Magnetization steps of spins 1/2 on a ring of 19 with third-neighbour bonds

All 19 sites have spin s = 1/2. H = Σ J Sᵢ·Sⱼ over 38 bonds:
J = 1 on the path 1–2–…–19, 1–4, 1–17, 1–19, 2–5, 2–18, 3–6, 3–19, 4–7, 5–8, 6–9, 7–10, 8–11, 9–12, 10–13, 11–14, 12–15, 13–16, 14–17, 15–18, 16–19
Bound the lowest energy E(S) of each total spin. With M the total Sᶻ, which M are provably the ground state's in H − hM?

Bounds on E(S) are rounded outwards (lower ones down, upper ones up), and the largest ε is rounded up. Gaps, steps and percentages come from the printed numbers.

The polarized state has E(19/2) = 38×0.25 = 9.5. A magnon Σ uᵢS⁻ᵢ lowers this by ε if εuᵢ = Σⱼ J sⱼ(uᵢ − uⱼ). Here Σⱼ J sⱼ is 2 on every site, which leads to ε(ε⁹ − 19ε⁸ + (627/4)ε⁷ − (2945/4)ε⁶ + 2166ε⁵ − (16511/4)ε⁴ + (162355/32)ε³ − (492993/128)ε² + (414447/256)ε − 143659/512)² = 0. The largest ε is just under 3.8659 (2-fold). Magnons are bosons whose hard cores and SᶻSᶻ repulsion (J > 0) only raise the energy, so E(19/2 − k) ≥ 9.5 − 3.8659k, and ε is the saturation field.

For S = 7/2, split H − 2M into solvable pieces and their symmetry images, whose minima add up to a lower bound. S(A) sums the spins on the sites A, and a ⊗ b → c gives the sizes of two spins and of their sum. M′ is a piece's own M:
  0.5 S(1,3)·S(4,19) − 0.5M′ is least at 1 ⊗ 1 → 0: 0.5×(−2) − 0.5×0 = −1 [19 images]
Bonds in several pieces get their full J: 2×0.5 = 1 on 1–2, 1–4 (and bonds equivalent by symmetry). The pieces' fields total 4×0.5 = 2 on every site. The sum is −19×1 = −19, so at M = S, E(S) ≥ −19 + 2S.

A moment bound minimizes ⟨H⟩ requiring only ⟨O†O⟩ ≥ 0 for spin polynomials O of a given degree (at degree 3, scalars and vectors on connected sites), and that S² acts as S(S+1) in the moments used. From degree 2 it also uses two facts about a sector's lowest state: ⟨[H, Sᵢ·Sⱼ×Sₖ]⟩ = 0, and ⟨[O, [H, O]]⟩ ≥ 0 for O = Σ c Sᵢ·Sⱼ. At S = 7/2 the sizes are 9 (<0.1 s), 369 (0.9 s) and 1962 (10 s) moments. Certified bounds on E(S), with the pieces retuned for each S:
S | multiplets | magnons ≥ | pieces ≥ | degree 1 ≥ | degree 2 ≥ | degree 3 ≥ | trial ≤
17/2 | 18 | 5.634 | 5.500 | −10.159 | 5.634 | 5.634 | 5.635
15/2 | 152 | 1.768 | 1.500 | −13.618 | 1.747 | 1.839 | 1.992
13/2 | 798 | −2.098 | −2.500 | −16.670 | −1.741 | −1.591 | −1.302
11/2 | 2907 | −5.964 | −6.500 | −19.315 | −4.781 | −4.590 | −4.211
9/2 | 7752 | −9.830 | −9.625 | −21.553 | −7.346 | −7.168 | −6.725
7/2 | 15,504 | −13.696 | −12.000 | −23.384 | −9.460 | −9.314 | −8.832
5/2 | 23,256 | −17.562 | −14.000 | −24.808 | −11.119 | −11.001 | −10.526
3/2 | 25,194 | −21.428 | −14.250 | −25.826 | −12.309 | −12.195 | −11.810
1/2 | 16,796 | −25.294 | −14.250 | −26.436 | −12.987 | −12.833 | −12.688

Relative to the spectrum's width, about 9.5 + 12.688 = 22.188, the worst gaps to the trial energies are 57% for magnons (at S = 1/2), 16% for pieces (at S = 5/2), 71% for degree 1 (at S = 17/2), 2.8% for degree 2 (at S = 7/2) and 2.2% for degree 3 (at S = 7/2).

M = S is lowest wherever its trial energy − hS is below the lower bound − hS′ of every other spin S′. That proves these steps below saturation:
  M = 1/2 between h = 0 and −12.195 + 12.688 = 0.493
  M = 15/2 between h = 1.992 + 1.591 = 3.583 and 5.634 − 1.992 = 3.642
  M = 17/2 between h = 5.635 − 1.839 = 3.796 and 9.5 − 5.635 = 3.865
The widest of these, at 1/19 of the full M, spans 13% of the saturation field. The table leaves M = 3/2, 5/2, 7/2, 9/2, 11/2 and 13/2 undecided.